# Bounds from the two-particle reduced Hamiltonian: 5 electrons in 5 orbitals of Si₃⁻ as a straight chain with spacing 2.45 Å

Si₃⁻, as a straight chain with spacing 2.45 Å. It lies along z. We keep 5 electrons in 5 localized ROHF/cc-pVDZ orbitals of the quartet, and freeze the other 38. Filled in the mean field: 1 = πy(Si1–Si2–Si3). Half filled: 2 = σ(Si1–Si2–Si3), 3 = px(Si1) − px(Si3), 4 = py(Si1) − py(Si3). Empty: 5 = πy*(Si1–Si2–Si3).

H = Σ h_pq E_pq + ½ Σ (pq|rs) (E_pq E_rs − δ_qr E_ps), where E_pq = a†_p↑ a_q↑ + a†_p↓ a_q↓. It is defined by these rounded integrals, in units of 10 millihartree, with h_pq = h_qp and (pq|rs) = (qp|rs) = (rs|pq). Any others are zero.
h11 = −92, h22 = −102, h33 = −86, h44 = −82, h55 = −80, h15 = 5
(11|11) = 24, (11|22) = 23, (11|33) = 20, (11|44) = 21, (11|55) = 24, (22|22) = 26, (22|33) = 21, (22|44) = 21, (22|55) = 24, (33|33) = 22, (33|44) = 20, (33|55) = 20, (44|44) = 22, (44|55) = 21, (55|55) = 26
(12|12) = 1, (13|13) = 1, (14|14) = 7, (15|15) = 6, (23|23) = 1, (24|24) = 1, (25|25) = 1, (34|34) = 1, (45|45) = 6
(11|15) = −3, (22|15) = −2, (33|15) = 1, (44|15) = 2, (55|15) = −3
(14|45) = 6

Proved bounds are rounded outwards, and the gaps between them come from the printed numbers. Means, estimates and other approximate numbers below are rounded one at a time, so a list of them can miss its exact total in the last digit, and one that shows as zero may just be small. The bounds and gains that are used to compare choices come from unrounded coefficients, so a proof with rounded ones can differ from them. Choices that are combined are tuned again together, so their gains do not simply add.

The aim is to bound the lowest energy E of 5 electrons from below, with a proof that diagonalizes only a two-particle matrix.

## A trial state

H is small enough to diagonalize numerically, so we use the ground state and its energy to choose a short trial state, allowing up to nine configurations and 36 determinants in all. For an upper bound, mix these configurations, where |↑2↑↑0⟩ means a†_1↑ a†_2↑ a†_2↓ a†_3↑ a†_4↑ acting on the vacuum, and so on:
φ1 = |↑2↑↑0⟩
φ2 = |02↑↑↑⟩
The determinant |↑2↑↑0⟩ has the energy −92 − 2·102 − 86 − 82 + 26 + 2·23 + 20 + 21 + 2·21 + 2·21 + 20 − 1 − 1 − 7 − 1 − 1 − 1 = −259. By the Slater–Condon rules, the lower triangle of ⟨φi|H + 259|φj⟩ is
φ1: 0
φ2: −2, 16
Take ψ = 10 φ1 + φ2. Then ⟨ψ|H + 259|ψ⟩ = −24 and ⟨ψ|ψ⟩ = 101, so E ≤ −259 − 24/101 ≤ −259.23.

## Putting every pair in the lowest pair state

Each of N particles belongs to N − 1 pairs, so H is the sum over all pairs of M/(N − 1), where M = h(1) + h(2) + (N − 1) v(1, 2) is Coleman's reduced Hamiltonian for two particles, and v is the repulsion. If M's lowest eigenvalue is m, then M − m is a sum of projectors on pair states, each of which contributes the square of an operator that removes a pair. There are N(N − 1)/2 pairs, so E ≥ N m/2.

Write s12 for the singlet pair state of orbitals 1 and 2, t12 for their triplets, and so on. The diagonal of M is 2 h_pp + (N − 1)(pp|pp) for s_pp, and h_pp + h_qq + (N − 1)((pp|qq) ± (pq|pq)) for s_pq and t_pq. All eigenvalues below include the off-diagonal elements too, and were bounded in exact arithmetic.

With N = 5 electrons, the diagonal is
s11 −88, s12 −98, s13 −94, s14 −62, s15 −52, s22 −100, s23 −100, s24 −96, s25 −82, s33 −84, s34 −84, s35 −86, s44 −76, s45 −54, s55 −56
t12 −106, t13 −102, t14 −118, t15 −100, t23 −108, t24 −104, t25 −90, t34 −92, t35 −86, t45 −102
Its lowest singlet and triplet eigenvalues are at least −123.93 and −123.61, so E ≥ −2.5·123.93 = −309.825.

The same can be done with the 5 holes. The completely filled state has the energy 46. Holes repel each other as electrons do, and their one-particle matrix is minus the Fock matrix of that state, h′_pq = −h_pq − Σ_r (2 (pq|rr) − (pr|rq)):
h′11 = −93, h′22 = −98, h′33 = −95, h′44 = −91, h′55 = −111, h′15 = 5

With N = 5 holes, the diagonal is
s11 −90, s12 −95, s13 −104, s14 −72, s15 −84, s22 −92, s23 −105, s24 −101, s25 −109, s33 −102, s34 −102, s35 −126, s44 −94, s45 −94, s55 −118
t12 −103, t13 −112, t14 −128, t15 −132, t23 −113, t24 −109, t25 −117, t34 −110, t35 −126, t45 −142
Its lowest singlet and triplet eigenvalues are at least −146.67 and −148.04, so E ≥ 46 − 2.5·148.04 = −324.1.

Electrons do better, so go on with electrons. The bound is still about 50.6 below the upper bound.

## Limits on how the pairs can be distributed

From now on let s12 and t12 also stand for the mean numbers of electron pairs in those states, and n1 for the mean number of electrons in orbital 1. Counting pairs gives 4 n1 = 2 s11 + Σ_q (s1q + t1q), over q ≠ 1. The bound lets all 10 pairs sit in one state, which fermions can't do. None of these quantities can be negative:
- 4 − Σ s, summed over all singlet states, which is half the excess of the total spin squared over its least value.
- 1 − n_p + s_pp, 2 − n_p − n_q + 2 s_pq and 6 − 3 n_p − 3 n_q + 2 t_pq, from squaring the operators that add a pair of electrons (the Q condition).
- n_p − 2 s_pp, n_p + s_pq − t_pq and 3 n_p − 3 s_pq − t_pq, from squaring the operators that flip a spin in p, or move a particle from p to q without or with a spin matrix (the G condition).
Subtracting any positive multiples of them from H only lowers it, and changes only the diagonal of M and a constant. Subtracting x s_pq or x t_pq lowers that element by 4x, and subtracting x n_p lowers each element by x for each of its particles in p.

Optimizing all 71 quantities together shows that they could raise the bound to about −288.43 (computed, not proved), and we look for a short proof that comes close to that. We add a few quantities at a time, and stop when the rest would close little of the gap to the upper bound.

## Round 1

The bound so far would be reached by about these numbers of pairs, after sharing out any under 0.1 among the rest:
s11 = 3.46, s15 = 1.77, s44 = 4.77
They imply n ≈ (2.17, 0.00, 0.00, 2.39, 0.44), against (0.99, 2.00, 1.00, 1.00, 0.01) in ψ. That puts more than two electrons in orbitals 1 and 4. By itself a quantity can help only if it is negative for these numbers, and it can be used most heavily if it is nearly zero in ψ. Each table has a selection of the quantities not yet subtracted. Of those that are clearly negative, it has up to seven that are most negative compared with their effect on M, and any with Σ s. Of those that are clearly positive, it has the one that is smallest in ψ. The last column is what each quantity would add alone, with the best multiples (computed, not proved).

| quantity | for these numbers | in ψ | gain |
| --- | --- | --- | --- |
| 4 − Σ s | −6.00 | 1.50 | 0.5 |
| n1 − 2 s11 | −4.75 | 0.99 | 0.6 |
| 1 − n2 + s22 | 1.00 | 0.00 | 0.0 |
| n4 − 2 s44 | −7.16 | 1.00 | 0.6 |
| 2 − n1 − n4 + 2 s14 | −2.56 | 0.01 | 13.0 |
| 6 − 3 n1 − 3 n4 + 2 t14 | −7.67 | 2.01 | 0.4 |
| 3 n5 − 3 s15 − t15 | −3.98 | 0.03 | 0.6 |
| 6 − 3 n4 − 3 n5 + 2 t45 | −2.48 | 2.99 | 0.6 |

Optimizing these together, and leaving out those that add little, leads us to subtract
5.2(2 − n1 − n4 + 2 s14)

This leaves the constant 10.4 to pay, and the diagonal of M becomes
s11 −77.6, s12 −92.8, s13 −88.8, s14 −93.2, s15 −46.8, s22 −100, s23 −100, s24 −90.8, s25 −82, s33 −84, s34 −78.8, s35 −86, s44 −65.6, s45 −48.8, s55 −56
t12 −100.8, t13 −96.8, t14 −107.6, t15 −94.8, t23 −108, t24 −98.8, t25 −90, t34 −86.8, t35 −86, t45 −96.8
Its lowest singlet and triplet eigenvalues are at least −114.64 and −114.46, so E ≥ −2.5·114.64 − 10.4 = −297.

## Round 2

The bound so far would be reached by about these numbers of pairs, after sharing out any under 0.1 among the rest:
s11 = 2.58, s14 = 1.21, s15 = 1.67, s44 = 4.01, s45 = 0.38, s55 = 0.15
They imply n ≈ (2.01, 0.00, 0.00, 2.40, 0.59).

| quantity | for these numbers | in ψ | gain |
| --- | --- | --- | --- |
| 4 − Σ s | −6.00 | 1.50 | 0.3 |
| n1 − 2 s11 | −3.15 | 0.99 | 0.2 |
| 1 − n2 + s22 | 1.00 | 0.00 | 0.0 |
| n4 − 2 s44 | −5.62 | 1.00 | 0.3 |
| 6 − 3 n1 − 3 n4 + 2 t14 | −7.24 | 2.01 | 0.2 |
| 6 − 3 n1 − 3 n5 + 2 t15 | −1.79 | 3.00 | 2.7 |
| 3 n5 − 3 s15 − t15 | −3.25 | 0.03 | 0.2 |
| 6 − 3 n4 − 3 n5 + 2 t45 | −2.97 | 2.99 | 0.3 |

Optimizing these together with the ones subtracted earlier, and leaving out those that add little, leads us to subtract, in all,
0.1(n4 − 2 s44) + 5.2(2 − n1 − n4 + 2 s14) + 2.2(6 − 3 n1 − 3 n5 + 2 t15)

This leaves the constant 23.6 to pay, and the diagonal of M becomes
s11 −64.4, s12 −86.2, s13 −82.2, s14 −86.7, s15 −33.6, s22 −100, s23 −100, s24 −90.9, s25 −75.4, s33 −84, s34 −78.9, s35 −79.4, s44 −65, s45 −42.3, s55 −42.8
t12 −94.2, t13 −90.2, t14 −101.1, t15 −99.2, t23 −108, t24 −98.9, t25 −83.4, t34 −86.9, t35 −79.4, t45 −90.3
Its lowest singlet and triplet eigenvalues are at least −107.98 and −108, so E ≥ −2.5·108 − 23.6 = −293.6.

## Round 3

The bound so far would be reached by about these numbers of pairs, after sharing out any under 0.1 among the rest:
s11 = 0.44, s14 = 0.79, s15 = 0.35, s44 = 1.06, s45 = 0.25, t14 = 3.83, t23 = 1.79, t45 = 1.49
They imply n ≈ (1.46, 0.45, 0.45, 2.12, 0.52).

| quantity | for these numbers | in ψ | gain |
| --- | --- | --- | --- |
| 1 − n2 + s22 | 0.55 | 0.00 | 0.0 |
| n1 + s14 − t14 | −1.58 | 0.00 | 4.5 |
| 3 n1 − 3 s14 − t14 | −1.81 | 1.98 | 2.0 |
| n4 + s14 − t14 | −0.92 | 0.01 | 1.7 |
| n2 + s23 − t23 | −1.34 | 1.00 | 1.3 |
| n3 + s23 − t23 | −1.34 | 0.00 | 1.3 |
| 6 − 3 n2 − 3 n4 + 2 t24 | −1.70 | 0.00 | 2.9 |
| 6 − 3 n3 − 3 n4 + 2 t34 | −1.70 | 2.00 | 3.5 |

Optimizing these together with the ones subtracted earlier, and leaving out those that add little, leads us to subtract, in all,
2.3(n4 − 2 s44) + 2.4(2 − n1 − n4 + 2 s14) + 2.9(n1 + s14 − t14) + 2.5(6 − 3 n1 − 3 n5 + 2 t15) + 0.8(6 − 3 n2 − 3 n4 + 2 t24)

This leaves the constant 24.6 to pay, and the diagonal of M becomes
s11 −74, s12 −88.6, s13 −87, s14 −83.3, s15 −37.5, s22 −95.2, s23 −97.6, s24 −91.1, s25 −72.1, s33 −84, s34 −81.5, s35 −78.5, s44 −52.6, s45 −44, s55 −41
t12 −96.6, t13 −95, t14 −96.9, t15 −105.5, t23 −105.6, t24 −105.5, t25 −80.1, t34 −89.5, t35 −78.5, t45 −92
Its lowest singlet and triplet eigenvalues are at least −105.72 and −105.72, so E ≥ −2.5·105.72 − 24.6 = −288.9.

## Where the slack is

As we saw, all the quantities together give about −288.43. They only change the diagonal of M. The full D, Q and G conditions, whose squares also mix different orbitals, would give about −260.09 with the same limit on the spin (both computed, not proved).

The lower bound is at most 29.67 below the upper bound. Evaluating each nonnegative part in ψ shows where that slack lies.

| part | slack |
| --- | --- |
| 2.3(n4 − 2 s44) | 2.30 |
| 2.4(2 − n1 − n4 + 2 s14) | 0.02 |
| 2.9(n1 + s14 − t14) | 0.00 |
| 2.5(6 − 3 n1 − 3 n5 + 2 t15) | 7.50 |
| 0.8(6 − 3 n2 − 3 n4 + 2 t24) | 0.00 |
| the pairs above the lowest eigenvalue of M | 19.84 |
| rounding of the total and of the rows above | 0.01 |

## Result

So −288.90 ≤ E ≤ −259.23 is proved for this Hamiltonian. The window is 29.67 wide (about 297 millihartree). Diagonalizing in floating point gives E ≈ −259.28, which isn't part of the proof.

# The same method for 7 electrons in 6 orbitals of SiCl at 2.85 Å

SiCl, with its nuclei 2.85 Å apart along z. We keep 7 electrons in 6 localized ROHF/cc-pVDZ orbitals of the doublet, and freeze the other 24. Filled in the mean field: 1 = px(Cl), 2 = py(Cl), 3 = σ(Si–Cl). Half filled: 4 = px(Si). Empty: 5 = py(Si), 6 = σ*(Si–Cl).

H = Σ h_pq E_pq + ½ Σ (pq|rs) (E_pq E_rs − δ_qr E_ps), where E_pq = a†_p↑ a_q↑ + a†_p↓ a_q↓. It is defined by these rounded integrals, in units of 5 millihartree, with h_pq = h_qp and (pq|rs) = (qp|rs) = (rs|pq). Any others are zero.
h11 = −551, h22 = −549, h33 = −553, h44 = −298, h55 = −301, h66 = −364, h14 = 20, h25 = 29, h36 = 83
(11|11) = 102, (11|22) = 90, (11|33) = 84, (11|44) = 35, (11|55) = 36, (11|66) = 51, (22|22) = 101, (22|33) = 83, (22|44) = 35, (22|55) = 36, (22|66) = 51, (33|33) = 95, (33|44) = 44, (33|55) = 45, (33|66) = 62, (44|44) = 75, (44|55) = 66, (44|66) = 62, (55|55) = 74, (55|66) = 62, (66|66) = 68
(12|12) = 6, (13|13) = 6, (14|14) = 1, (16|16) = 1, (23|23) = 6, (25|25) = 2, (26|26) = 1, (34|34) = 1, (35|35) = 1, (36|36) = 15, (45|45) = 4, (46|46) = 4, (56|56) = 4
(11|14) = −7, (11|25) = −7, (11|36) = −20, (22|14) = −5, (22|25) = −9, (22|36) = −20, (33|14) = −3, (33|25) = −5, (33|36) = −17, (44|14) = 3, (44|25) = 4, (44|36) = 11, (55|14) = 3, (55|25) = 4, (55|36) = 11, (66|14) = 1, (66|25) = 1, (66|36) = 5
(12|15) = −1, (12|24) = −1, (13|16) = −2, (13|46) = 1, (14|25) = 1, (14|36) = 3, (23|26) = −2, (23|56) = 1, (25|36) = 4, (26|35) = 1, (34|46) = 2, (35|56) = 2

The aim is to bound the lowest energy E of 7 electrons from below, with a proof that diagonalizes only a two-particle matrix.

## A trial state

H is small enough to diagonalize numerically, so we use the ground state and its energy to choose a short trial state, allowing up to nine configurations and 36 determinants in all. For an upper bound, mix these configurations, where |22↑↓0↑⟩ means a†_1↑ a†_1↓ a†_2↑ a†_2↓ a†_3↑ a†_4↓ a†_6↑ acting on the vacuum, and so on:
φ1 = |222↑00⟩
φ2 = |220↑02⟩
φ3 = |22↑↓0↑⟩ − |22↓↑0↑⟩
φ4 = |2↑↑↑↓↓⟩ − |2↑↓↑↓↑⟩ − |2↓↑↑↑↓⟩ + |2↓↓↑↑↑⟩
The determinant |222↑00⟩ has the energy −2·551 − 2·549 − 2·553 − 298 + 102 + 101 + 95 + 4·90 + 4·84 + 2·35 + 4·83 + 2·35 + 2·44 − 2·6 − 2·6 − 1 − 2·6 − 1 = −2088. By the Slater–Condon rules, the lower triangle of ⟨φi|H + 2088|φj⟩ is
φ1: 0
φ2: 15, 144
φ3: 3, −25, 93
φ4: −14, −14, 14, 614
Take ψ = 50 φ1 − 6 φ2 − 3 φ3 + φ4. Then ⟨ψ|H + 2088|ψ⟩ = −5481 and ⟨ψ|ψ⟩ = 2558, so E ≤ −2088 − 5481/2558 ≤ −2090.14.

## Putting every pair in the lowest pair state

All eigenvalues below include the off-diagonal elements too, and were bounded in exact arithmetic.

With N = 7 electrons, the diagonal is
s11 −490, s12 −524, s13 −564, s14 −633, s15 −636, s16 −603, s22 −492, s23 −568, s24 −637, s25 −622, s26 −601, s33 −536, s34 −581, s35 −578, s36 −455, s44 −146, s45 −179, s46 −266, s55 −158, s56 −269, s66 −320
t12 −596, t13 −636, t14 −645, t15 −636, t16 −615, t23 −640, t24 −637, t25 −646, t26 −613, t34 −593, t35 −590, t36 −635, t45 −227, t46 −314, t56 −317
Its lowest singlet and triplet eigenvalues are at least −653.33 and −659.82, so E ≥ −3.5·659.82 = −2309.37.

The same can be done with the 5 holes. The completely filled state has the energy −1453. Holes repel each other as electrons do, and their one-particle matrix is minus the Fock matrix of that state, h′_pq = −h_pq − Σ_r (2 (pq|rr) − (pr|rq)):
h′11 = −129, h′22 = −127, h′33 = −149, h′44 = −251, h′55 = −252, h′66 = −255, h′14 = −9, h′25 = −11, h′36 = −35

With N = 5 holes, the diagonal is
s11 150, s12 128, s13 82, s14 −236, s15 −237, s16 −176, s22 150, s23 80, s24 −238, s25 −227, s26 −174, s33 82, s34 −220, s35 −217, s36 −96, s44 −202, s45 −223, s46 −242, s55 −208, s56 −243, s66 −238
t12 80, t13 34, t14 −244, t15 −237, t16 −184, t23 32, t24 −238, t25 −243, t26 −182, t34 −228, t35 −225, t36 −216, t45 −255, t46 −274, t56 −275
Its lowest singlet and triplet eigenvalues are at least −256.05 and −275.72, so E ≥ −1453 − 2.5·275.72 = −2142.3.

Holes do better, so go on with holes. The bound is still about 52.2 below the upper bound.

## Limits on how the pairs can be distributed

From now on let s12 and t12 also stand for the mean numbers of hole pairs in those states, and n1 for the mean number of holes in orbital 1. Counting pairs gives 4 n1 = 2 s11 + Σ_q (s1q + t1q), over q ≠ 1. None of these quantities can be negative:
- 4 − Σ s, summed over all singlet states, which is half the excess of the total spin squared over its least value.
- 1 − n_p + s_pp, 2 − n_p − n_q + 2 s_pq and 6 − 3 n_p − 3 n_q + 2 t_pq, from squaring the operators that add a pair of holes (the D condition).
- n_p − 2 s_pp, n_p + s_pq − t_pq and 3 n_p − 3 s_pq − t_pq, from squaring the operators that flip a spin in p, or move a particle from p to q without or with a spin matrix (the G condition).
Subtracting x s_pq or x t_pq lowers that element by 4x, and subtracting x n_p lowers each element by x for each of its particles in p.

Optimizing all 103 quantities together shows that they could raise the bound to about −2104.31 (computed, not proved), and we look for a short proof that comes close to that.

## Round 1

The bound so far would be reached by about these numbers of pairs, after sharing out any under 0.1 among the rest:
t56 = 10
They imply n ≈ (0.00, 0.00, 0.00, 0.00, 2.50, 2.50), against (0.00, 0.00, 0.04, 1.00, 2.00, 1.96) in ψ. That puts more than two holes in orbitals 5 and 6. The last column is what each quantity would add alone, with the best multiples (computed, not proved).

| quantity | for these numbers | in ψ | gain |
| --- | --- | --- | --- |
| 4 − Σ s | 4.00 | 0.00 | 0.0 |
| 1 − n5 + s55 | −1.50 | 0.00 | 1.7 |
| 1 − n6 + s66 | −1.50 | 0.01 | 10.6 |
| 2 − n5 − n6 + 2 s56 | −3.00 | 0.00 | 4.6 |
| n5 + s56 − t56 | −7.50 | 0.04 | 2.9 |
| 3 n5 − 3 s56 − t56 | −2.50 | 0.11 | 2.9 |
| n6 + s56 − t56 | −7.50 | 0.00 | 2.2 |
| 3 n6 − 3 s56 − t56 | −2.50 | 0.00 | 0.7 |

Optimizing these together, and leaving out those that add little, leads us to subtract
8.5(1 − n6 + s66) + 6.8(2 − n5 − n6 + 2 s56) + 3(3 n5 − 3 s56 − t56)

This leaves the constant 22.1 to pay, and the diagonal of M becomes
s11 150, s12 128, s13 82, s14 −236, s15 −239.2, s16 −160.7, s22 150, s23 80, s24 −238, s25 −229.2, s26 −158.7, s33 82, s34 −220, s35 −219.2, s36 −80.7, s44 −202, s45 −225.2, s46 −226.7, s55 −212.4, s56 −248.3, s66 −241.4
t12 80, t13 34, t14 −244, t15 −239.2, t16 −168.7, t23 32, t24 −238, t25 −245.2, t26 −166.7, t34 −228, t35 −227.2, t36 −200.7, t45 −257.2, t46 −258.7, t56 −249.9
Its lowest singlet and triplet eigenvalues are at least −259.32 and −259.32, so E ≥ −1453 − 2.5·259.32 − 22.1 = −2123.4.

## Round 2

The bound so far would be reached by about these numbers of pairs, after sharing out any under 0.1 among the rest:
s35 = 0.14, s55 = 0.12, s56 = 0.5, s66 = 1.53, t45 = 1.05, t46 = 6.66
They imply n ≈ (0.00, 0.00, 0.04, 1.93, 0.48, 2.56).

| quantity | for these numbers | in ψ | gain |
| --- | --- | --- | --- |
| 4 − Σ s | 1.71 | 0.00 | 0.0 |
| 1 − n4 + s44 | −0.93 | 0.00 | 7.7 |
| 6 − 3 n1 − 3 n6 + 2 t16 | −1.67 | 0.11 | 3.7 |
| 6 − 3 n3 − 3 n6 + 2 t36 | −1.77 | 0.01 | 3.8 |
| 2 − n4 − n6 + 2 s46 | −2.48 | 0.02 | 7.0 |
| n4 + s46 − t46 | −4.73 | 0.02 | 7.3 |
| n6 + s46 − t46 | −4.11 | 0.98 | 6.5 |
| 6 − 3 n5 − 3 n6 + 2 t56 | −3.11 | 0.00 | 4.4 |

Optimizing these together with the ones subtracted earlier, and leaving out those that add little, leads us to subtract, in all,
3.6(1 − n4 + s44) + 6.3(1 − n6 + s66) + 2.9(2 − n4 − n6 + 2 s46) + 5.1(2 − n5 − n6 + 2 s56) + 2.7(3 n5 − 3 s56 − t56)

This leaves the constant 25.9 to pay, and the diagonal of M becomes
s11 150, s12 128, s13 82, s14 −229.5, s15 −240, s16 −161.7, s22 150, s23 80, s24 −231.5, s25 −230, s26 −159.7, s33 82, s34 −213.5, s35 −220, s36 −81.7, s44 −203.4, s45 −219.5, s46 −244.4, s55 −214, s56 −240.1, s66 −234.6
t12 80, t13 34, t14 −237.5, t15 −240, t16 −169.7, t23 32, t24 −231.5, t25 −246, t26 −167.7, t34 −221.5, t35 −228, t36 −201.7, t45 −251.5, t46 −253.2, t56 −252.9
Its lowest singlet and triplet eigenvalues are at least −253.82 and −253.85, so E ≥ −1453 − 2.5·253.85 − 25.9 = −2113.525.

## Round 3

The bound so far would be reached by about these numbers of pairs, after sharing out any under 0.1 among the rest:
s35 = 0.36, s46 = 0.36, s56 = 0.88, s66 = 0.7, t15 = 0.28, t24 = 0.17, t45 = 2.99, t46 = 0.58, t56 = 3.68
They imply n ≈ (0.07, 0.04, 0.09, 1.03, 2.05, 1.73).

| quantity | for these numbers | in ψ | gain |
| --- | --- | --- | --- |
| 4 − Σ s | 1.70 | 0.00 | 0.0 |
| 1 − n5 + s55 | −1.05 | 0.00 | 1.4 |
| 2 − n4 − n5 + 2 s45 | −1.07 | 0.00 | 3.2 |
| n4 + s45 − t45 | −1.97 | 0.00 | 1.1 |
| n5 + s45 − t45 | −0.94 | 1.00 | 0.5 |
| 6 − 3 n4 − 3 n6 + 2 t46 | −1.09 | 0.06 | 0.2 |
| n5 + s56 − t56 | −0.75 | 0.04 | 1.0 |
| n6 + s56 − t56 | −1.08 | 0.00 | 0.6 |

Optimizing these together with the ones subtracted earlier, and leaving out those that add little, leads us to subtract, in all,
1.1(4 − Σ s) + 9.5(1 − n4 + s44) + 2.7(1 − n5 + s55) + 3.9(1 − n6 + s66) + 4.9(2 − n4 − n5 + 2 s45) + 3.6(2 − n4 − n6 + 2 s46) + 7.3(2 − n5 − n6 + 2 s56) + 4.5(3 n5 − 3 s56 − t56)

This leaves the constant 52.1 to pay, and the diagonal of M becomes
s11 154.4, s12 132.4, s13 86.4, s14 −213.6, s15 −231.2, s16 −156.8, s22 154.4, s23 84.4, s24 −215.6, s25 −221.2, s26 −154.8, s33 86.4, s34 −197.6, s35 −211.2, s36 −76.8, s44 −199.6, s45 −238.4, s46 −233.6, s55 −211.6, s56 −226.8, s66 −219.6
t12 80, t13 34, t14 −226, t15 −235.6, t16 −169.2, t23 32, t24 −220, t25 −241.6, t26 −167.2, t34 −210, t35 −223.6, t36 −201.2, t45 −235.6, t46 −241.2, t56 −240.8
Its lowest singlet and triplet eigenvalues are at least −241.81 and −241.87, so E ≥ −1453 − 2.5·241.87 − 52.1 = −2109.775.

## Round 4

The bound so far would be reached by about these numbers of pairs, after sharing out any under 0.1 among the rest:
s25 = 0.34, s34 = 0.11, s35 = 0.4, s45 = 0.21, s46 = 0.58, s55 = 0.39, s56 = 0.76, s66 = 1.13, t15 = 0.44, t25 = 0.42, t45 = 0.21, t46 = 3.03, t56 = 1.98
They imply n ≈ (0.11, 0.19, 0.13, 1.04, 1.39, 2.15).

| quantity | for these numbers | in ψ | gain |
| --- | --- | --- | --- |
| n1 − 2 s11 | 0.11 | 0.00 | 0.0 |
| 6 − 3 n1 − 3 n6 + 2 t16 | −0.79 | 0.11 | 1.1 |
| 6 − 3 n2 − 3 n6 + 2 t26 | −1.03 | 0.11 | 1.5 |
| 6 − 3 n3 − 3 n6 + 2 t36 | −0.84 | 0.01 | 2.2 |
| 6 − 3 n4 − 3 n5 + 2 t45 | −0.84 | 0.00 | 1.5 |
| n4 + s46 − t46 | −1.42 | 0.02 | 3.4 |
| 3 n4 − 3 s46 − t46 | −1.67 | 0.06 | 2.5 |
| 6 − 3 n5 − 3 n6 + 2 t56 | −0.65 | 0.00 | 0.7 |

Optimizing these together with the ones subtracted earlier, and leaving out those that add little, leads us to subtract, in all,
11.2(1 − n4 + s44) + 15.1(1 − n5 + s55) + 1.3(6 − 3 n2 − 3 n6 + 2 t26) + 4.3(6 − 3 n3 − 3 n6 + 2 t36) + 6.9(2 − n4 − n5 + 2 s45) + 3(6 − 3 n4 − 3 n5 + 2 t45) + 1.6(2 − n4 − n6 + 2 s46) + 1.3(n4 + s46 − t46) + 3(2 − n5 − n6 + 2 s56)

This leaves the constant 100.9 to pay, and the diagonal of M becomes
s11 150, s12 131.9, s13 94.9, s14 −208.6, s15 −203, s16 −154.6, s22 157.8, s23 96.8, s24 −206.7, s25 −189.1, s26 −148.7, s33 107.8, s34 −179.7, s35 −170.1, s36 −61.7, s44 −192, s45 −216.8, s46 −211.2, s55 −200.4, s56 −211.6, s66 −195.2
t12 83.9, t13 46.9, t14 −216.6, t15 −203, t16 −162.6, t23 48.8, t24 −206.7, t25 −205.1, t26 −167.1, t34 −187.7, t35 −178.1, t36 −216.1, t45 −217.6, t46 −220, t56 −219.6
Its lowest singlet and triplet eigenvalues are at least −220.68 and −220.73, so E ≥ −1453 − 2.5·220.73 − 100.9 = −2105.725.

## Where the slack is

As we saw, all the quantities together give about −2104.31. They only change the diagonal of M. The full D, Q and G conditions, whose squares also mix different orbitals, would give about −2090.73 with the same limit on the spin (both computed, not proved).

The lower bound is at most 15.59 below the upper bound.

| part | slack |
| --- | --- |
| 11.2(1 − n4 + s44) | 0.00 |
| 15.1(1 − n5 + s55) | 0.00 |
| 1.3(6 − 3 n2 − 3 n6 + 2 t26) | 0.14 |
| 4.3(6 − 3 n3 − 3 n6 + 2 t36) | 0.05 |
| 6.9(2 − n4 − n5 + 2 s45) | 0.01 |
| 3(6 − 3 n4 − 3 n5 + 2 t45) | 0.01 |
| 1.6(2 − n4 − n6 + 2 s46) | 0.03 |
| 1.3(n4 + s46 − t46) | 0.02 |
| 3(2 − n5 − n6 + 2 s56) | 0.00 |
| the pairs above the lowest eigenvalue of M | 15.33 |

## Result

So, rounding outwards, −2105.73 ≤ E ≤ −2090.14 is proved for this Hamiltonian. The window is 15.59 wide (about 78 millihartree). Diagonalizing in floating point gives E ≈ −2090.47, which isn't part of the proof.